Chiral two-photon Rabi model: second level of a sector

A doublet (σz = ±1, σ₊ = σ₋† = |↑⟩⟨↓|) couples to untruncated oscillators a and b. In units of a's quantum,
H = a†a + b†b + σz + 0.2(a²σ₊ + a†²σ₋) + 0.2(b†²σ₊ + b²σ₋).
Enclose the second-lowest eigenvalue E among the states that H connects to |0,0,↑⟩ (no quanta in a, none in b).

Bounds are rounded outwards (lower ones down, upper ones up). Gaps come from the printed numbers.

b²σ₋ annihilates |0,0,↑⟩, and a†²σ₋ and b†²σ₊ alternately generate |0,0,↑⟩, |2,0,↓⟩, |2,2,↑⟩, |4,2,↓⟩, |4,4,↑⟩, …. In this chain d(n) = ⟨n|H|n⟩ and β(n) = ⟨n−1|H|n⟩², counting sites from 0.
|2j,2j,↑⟩: d(2j) = 2j + 2j + 1 = 4j + 1, β(2j) = 0.04(2j)(2j−1).
|2j+2,2j,↓⟩: d(2j+1) = (2j+2) + 2j − 1 = 4j + 1, β(2j+1) = 0.04(2j+2)(2j+1).
Thus d = 1, 1, 5, 5, 9, 9, 13, 13, … and β = 0, 0.08, 0.08, 0.48, 0.48, 1.2, 1.2, 2.24, ….

For any weight q > 0, a link can lower the energy by at most qψ(n)² + (β/q)ψ(n−1)², by a completed square. So H ≥ diag R, with R(n) = d(n) − q(n) − β(n+1)/q(n+1) and q(0) = 0. For the tail, q(2j) = 0.8(2j) and q(2j+1) = 0.8(2j+2) give
R(2j) = 4j + 1 − 0.8(2j) − 0.05(2j+1) = 2.3j + 0.95,
R(2j+1) = 4j + 1 − 0.8(2j+2) − 0.05(2j+1) = 2.3j − 0.65.
Beyond site 4, R(n) ≥ R(5) = 3.95 ≥ x = 1.271, so there the pivots of H − x, eliminated inwards by p(n) = d(n) − x − β(n+1)/p(n+1), are at least q(n). From q(5) = 4.8, rounding down:
p(4): 7.729 − 1.2/4.8 → 7.479
p(3): 3.729 − 0.48/7.479 → 3.664
p(2): 3.729 − 0.48/3.664 → 3.597
p(1): −0.271 − 0.08/3.597 → −0.294
p(0): −0.271 + 0.08/0.294 → 0.001
With one negative pivot, Sylvester's law of inertia allows at most one level below x, so E ≥ 1.271.

Cutting the chain after site 4 can only raise each level (Ritz). At x = 1.273, rounding up:
p(4): 7.727 → 7.727
p(3): 3.727 − 0.48/7.727 → 3.665
p(2): 3.727 − 0.48/3.665 → 3.597
p(1): −0.273 − 0.08/3.597 → −0.295
p(0): −0.273 + 0.08/0.295 → −0.001
Two are negative, so E < 1.273.

Likewise, with more digits and enough sites to converge, for levels 1 to 3:
level | uncoupled | lower | upper
1 | 1 | 0.7074 | 0.7075
2 | 1 | 1.2719 | 1.2720
3 | 5 | 4.2627 | 4.2628
Levels 1 and 2 stay at least 0.564 apart.

Levels 1 to 3 have the mean spacing D ≈ 1.78. Each row is a separate certificate, whose pivots keep more digits than the worked ones.
last site kept | lower (pivots) | upper (chain cut there) | gap/D | time
1 | 1.258 | 1.283 | 0.014 | 3 ms
2 | 1.27188 | 1.27232 | 2.5e-4 | 3 ms
3 | 1.271931 | 1.271948 | 9.6e-6 | 3 ms
4 | 1.27194100 | 1.27194123 | 1.3e-7 | 4 ms
5 | 1.2719410859 | 1.2719410906 | 2.6e-9 | 3 ms

The uncertified eigenvector's largest weights are 52% on |0,0,↑⟩ and 48% on |2,0,↓⟩, with ⟨a†a⟩ ≈ 0.964, ⟨b†b⟩ ≈ 0.00614 and ⟨σz⟩ ≈ 0.042.